Casimir bounds for Ni₁₅ as a polyhedron of 2 triangles, 8 quadrilaterals and 2 hexagons

All 15 sites are Ni²⁺ (s = 1). H = Σ J Sᵢ·Sⱼ over 25 bonds (model values, cm⁻¹):
J = 12 on 1–14, 3–13, 5–10, 7–8, 8–9, 8–10, 8–12, 9–10, 10–11, 11–14, 12–13, 13–14, 13–15, 14–15
J = −4 on 1–2, 1–4, 2–3, 2–15, 3–4, 4–5, 4–7, 5–6, 6–7, 6–9, 11–12
Bound E₀, the lowest of its 1.4×10⁷ energies, by splitting H into solvable pieces.

Bounds are rounded outwards (lower ones down, upper ones up). Gaps, the slack and its shares come from the printed numbers.

If H is a sum of pieces, E₀ is at least the sum of their lowest eigenvalues. S(A) sums the spins on the sites A, so S(A)² = Σ s(s+1) + 2Σ Sᵢ·Sⱼ. Two such spins of sizes a and b, coupled to c (written a ⊗ b → c), have S(A)·S(B) = [c(c+1) − a(a+1) − b(b+1)]/2. Images are under the 4 symmetries generated by (1 3)(5 7)(8 10)(11 12)(13 14) and (1 5)(2 6)(3 7)(8 13)(9 15)(10 14).

Minimizing each bond, E₀ ≥ −11×4×1×1 − 14×12×1×(1 + 1) = −380. That would need S₈·S(7,9,10,12) = −4×2 = −8, below its minimum −5.

A star is a site with some of its neighbours. A linear program shares the couplings among stars:
  6 S₈·S(7,9,10,12) ≥ −6×1×(4 + 1) = −30; likewise S₁₀·S(5,8,9,11), S₁₃·S(3,12,14,15) and S₁₄·S(1,11,13,15)
  6 S₈·S(7,9,12) ≥ −6×1×(3 + 1) = −24; likewise S₁₀·S(5,9,11), S₁₃·S(3,12,15) and S₁₄·S(1,11,15)
  −4 S₁·S₂ ≥ −4×1×1 = −4; likewise S₂·S₃, S₅·S₆ and S₆·S₇
  −4 S₁·S₄ ≥ −4×1×1 = −4; likewise S₃·S₄, S₄·S₅ and S₄·S₇
  −4 S₂·S₁₅ ≥ −4×1×1 = −4; likewise S₆·S₉
  −4 S₁₁·S₁₂ ≥ −4×1×1 = −4
Pairs in several pieces get their full J: 2×6 = 12 on 1–14, 8–9, 8–10, 8–12 (and pairs equivalent by symmetry). So E₀ ≥ −4×30 − 4×24 − 4×4 − 4×4 − 2×4 − 4 = −260. Triangles such as S(8,9,10)² gain nothing. Bicliques such as S(1,3)·S(2,4) gain nothing.

Any state's mean energy bounds E₀ from above. A collinear state with 8, 10, 13, 14 down frustrates 8–10, 13–14 and gives −12×12 − 11×4 + 2×12 = −164. In a coupled state Sᵢ acts as gᵢS(A) (projection theorem), with g = 1 at first. Joining A to B adds the energy K times the product S(A)·S(B), where K = Σ J gᵢgⱼ over the bonds between them:
  Align S(1,15) to 2: g = 1/2.
  Align S(2,4,6) to 3: g = 1/3.
  Align S(3,12) to 2: g = 1/2.
  Align S(5,11) to 2: g = 1/2.
  Align S(7,9) to 2: g = 1/2.
  S(3,12) with S₁₃, 2 ⊗ 1 → 1: product (2 − 6 − 2)/2 = −3, K = 2×12×(1/2) = 12, energy −36; g scales by (6 − 3)/2 = 3/2 and −1/2.
  S(3,12,13) with S(7,9), 1 ⊗ 2 → 3: product (12 − 2 − 6)/2 = 2, K = 0, energy 0; g scales by (2 + 2)/12 = 1/3 and 2/3.
  S(5,11) with S₁₀, 2 ⊗ 1 → 1: product (2 − 6 − 2)/2 = −3, K = 2×12×(1/2) = 12, energy −36; g scales by (6 − 3)/2 = 3/2 and −1/2.
  S(1,15) with S(5,10,11), 2 ⊗ 1 → 3: product (12 − 6 − 2)/2 = 2, K = 0, energy 0; g scales by (6 + 2)/12 = 2/3 and 1/3.
  S(1,5,10,11,15) with S₁₄, 3 ⊗ 1 → 2: product (6 − 12 − 2)/2 = −4, K = 2×12×(1/3) + 12×(1/4) = 11, energy −44; g scales by (12 − 4)/6 = 4/3 and −1/3.
  S(3,7,9,12,13) with S₈, 3 ⊗ 1 → 2: product (6 − 12 − 2)/2 = −4, K = 2×12×(1/3) + 12×(1/4) = 11, energy −44; g scales by (12 − 4)/6 = 4/3 and −1/3.
  S(1,5,10,11,14,15) with S(3,7,8,9,12,13), 2 ⊗ 2 → 4: product (20 − 6 − 6)/2 = 4, K = 2×12×(−1/3)×(−2/9) + 2×12×(−2/9)×(4/9) − 4×(1/3)×(1/3) = −28/27, energy −112/27; g scales by 1/2 and 1/2.
  S(1,3,5,7…15) with S(2,4,6), 4 ⊗ 3 → 7: product (56 − 20 − 12)/2 = 12, K = −6×4×(2/9)×(1/3) − 4×4×(1/6)×(1/3) = −8/3, energy −32.
So E₀ ≤ −2×36 − 2×44 − 112/27 − 32 = −5296/27, with S = 7.

method | certified E₀ | relative gap to −210.37
25 bonds | ≥ −380.00 | 81%
+ 95 stars | ≥ −260.00 | 24%
+ 2 triangles | ≥ −260.00 | 24%
+ 8 bicliques | ≥ −260.00 | 24%
+ mixtures of S(A)², S(B)², S(A)·S(B) on pairs, ≤ 6 connected sites, stars or bicliques (0.5 s) | ≥ −225.50 | 7.2%
SDP, ⟨O†O⟩ ≥ 0 for O linear in the spins (34 moments, <0.1 s) | ≥ −330.90 | 57%
SDP, O quadratic (1509 moments, 4 s) | ≥ −213.25 | 1.4%
collinear | ≤ −164.00 | 22%
coupled | ≤ −196.14 | 6.8%
matrix-product state (80 multiplets kept, S = 7, 3 s) | ≤ −210.37 | 0

Uncertified ⟨Sᵢ·Sⱼ⟩, averaged over images, in the matrix-product state (coupled state in brackets): 0.871 (0.778) on 1–2, 0.863 (0.778) on 1–4, −1.424 (−1.417) on 1–14, 0.920 (0.889) on 2–15, −1.092 (−0.864) on 8–9, 0.377 (0.296) on 8–10, −1.282 (−1.250) on 8–12, 0.499 (0.444) on 11–12. The last split's slack, −210.37 + 260 = 49.63, divides among its pieces by how far their means in that state (from unrounded correlations) exceed their minima:
piece | mean | minimum | share with images
6 S₈·S(7,9,10,12) | −20.53 | −30 | 76%
6 S₈·S(7,9,12) | −22.8 | −24 | 10%
−4 S₁·S₄ | −3.45 | −4 | 4%
−4 S₁·S₂ | −3.48 | −4 | 4%
−4 S₁₁·S₁₂ | −2.0 | −4 | 4%
−4 S₂·S₁₅ | −3.68 | −4 | 1%
Rounding makes the shares total 99%.